Building the Kantorovich potential of four dipoles on 8 sites of a triangular lattice

A finite lattice model has four dipoles, at most one per site. Along two unit vectors at 60°, the sites are A (2,0), B (3,0), C (1,1), D (2,1), E (3,1), F (1,2), G (2,2), H (0,3):

   A B
  C D E
   F G
  H

The dipolar pair energy 400/r³ is rounded to w = 400, 77, 50, 22, 15 at squared distances r² = 1, 3, 4, 7, 9. The mean occupations are ρ = A 0.4, B 0.6, C 0.6, D 0.6, E 0.55, F 0.35, G 0.2, H 0.7. A plan is a mixture of configurations (lists of occupied sites) with these means, and V is the least mean repulsion of any plan. No quantum state with these occupations has less.

The pair energies are
    B   C   D   E   F   G   H
A 400 400 400  77  77  50  22
B      77 400 400  50  77  15
C         400  50 400  77  77
D             400 400 400  50
E                  77 400  22
F                     400 400
G                          77

Given any potential u on the sites, call a configuration's repulsion minus its sum of u its net energy. If c is the lowest of the 70 net energies, averaging gives V ≥ c + Σ u_i ρ_i. Start from the potential of ρ less the one unit of charge nearest the site (its own first), rounded: u = A 575, B 550, C 523, D 955, E 483, F 683, G 446, H 142. The lowest is ADEF, with c = 1431 − 575 − 955 − 483 − 683 = −1265, so V ≥ −1265 + 2140.1 = 875.1.

If every lowest configuration has at most k dipoles in a set S, but ρ(S) > k, raising u on S by δ gains δ(ρ(S) − k), until a fuller configuration ties. Each step scans many sets for an S with a large gain. It lists the configurations that are lowest, then one that ties with them soonest and its present net energy.
1. S = BDEH has ρ = 2.45 but gets 2 from ADEF. ADEH has 3 there, at 971 − 575 − 955 − 483 − 142 = −1184, so δ = 81. Now u = (575, 631, 523, 1036, 564, 683, 446, 223), c = −1427, V ≥ 911.55.
2. S = BCDEFH has ρ = 3.4 but gets 3 from ADEF, ADEH. BCDH has 4 there, at 1019 − 631 − 523 − 1036 − 223 = −1394, so δ = 33. Now u = (575, 664, 556, 1069, 597, 716, 446, 256), c = −1526, V ≥ 924.75.
3. S = BEFH has ρ = 2.2 but gets 2 from ADEF, ADEH, BCDH. BCEF has 3 there, at 1054 − 664 − 556 − 597 − 716 = −1479, so δ = 47. Now u = (575, 711, 556, 1069, 644, 763, 446, 303), c = −1620, V ≥ 934.15.
4. S = FGH has ρ = 1.25 but gets 1 from ADEF, ADEH, BCDH, BCEF. BCGH has 2 there, at 400 − 711 − 556 − 446 − 303 = −1616, so δ = 4. Now u = (575, 711, 556, 1069, 644, 767, 450, 307), c = −1624, V ≥ 935.15.
5. S = FH has ρ = 1.05 but gets 1 from ADEF, ADEH, BCDH, BCEF, BCGH. AEFH has 2 there, at 675 − 575 − 644 − 767 − 307 = −1618, so δ = 6. Now u = (575, 711, 556, 1069, 644, 773, 450, 313), c = −1630, V ≥ 935.45.

The lowest configurations can now be mixed into ρ, and such a plan attains the bound:
probability | configuration | repulsion | sum of u
0.25 | BCDH | 77 + 400 + 15 + 400 + 77 + 50 = 1019 | 2649
0.2 | ADEH | 400 + 77 + 22 + 400 + 50 + 22 = 971 | 2601
0.2 | BCGH | 77 + 77 + 15 + 77 + 77 + 77 = 400 | 2030
0.15 | ADEF | 400 + 77 + 77 + 400 + 400 + 77 = 1431 | 3061
0.15 | BCEF | 77 + 400 + 50 + 50 + 400 + 77 = 1054 | 2684
0.05 | AEFH | 77 + 77 + 22 + 77 + 22 + 400 = 675 | 2305
Hence V = 0.25·1019 + 0.2·971 + 0.2·400 + 0.15·1431 + 0.15·1054 + 0.05·675 = 935.45, which is 495.34 below the mean field, Σ_{i<j} w_ij ρ_i ρ_j ≈ 1430.79. Relative to that 495.34, the gap was 12% initially, 4.8% after step 1, 0.26% after step 3 and 0.061% after step 4.

Since c doesn't depend on ρ, the same u is a tangent bound for every other density:
charge moved | tangent bound | exact | an optimal plan
0.1 from C to E | 935.45 + 0.1·88 = 944.25 | 953.5 | 0.35 ADEH + 0.25 BCEF + 0.15 BCGH + 0.1 BCDH + 0.05 ADEF + 0.05 BDFH + 0.05 BDGH
0.15 from F to H | 935.45 − 0.15·460 = 866.45 | 866.45 | 0.35 ADEH + 0.25 BCDH + 0.2 BCGH + 0.15 BCEF + 0.05 AEFH
0.4 from A to G | 935.45 − 0.4·125 = 885.45 | 1030.6 | 0.35 BDGH + 0.2 CDEH + 0.15 BCEF + 0.1 BCFG + 0.1 CEGH + 0.05 CEFG + 0.05 DEFH
0.45 from B to A | 935.45 − 0.45·136 = 874.25 | 1022.3 | 0.3 ACEF + 0.2 ADGH + 0.15 ADEH + 0.15 BCDH + 0.1 ACEH + 0.05 ACDH + 0.05 ADFH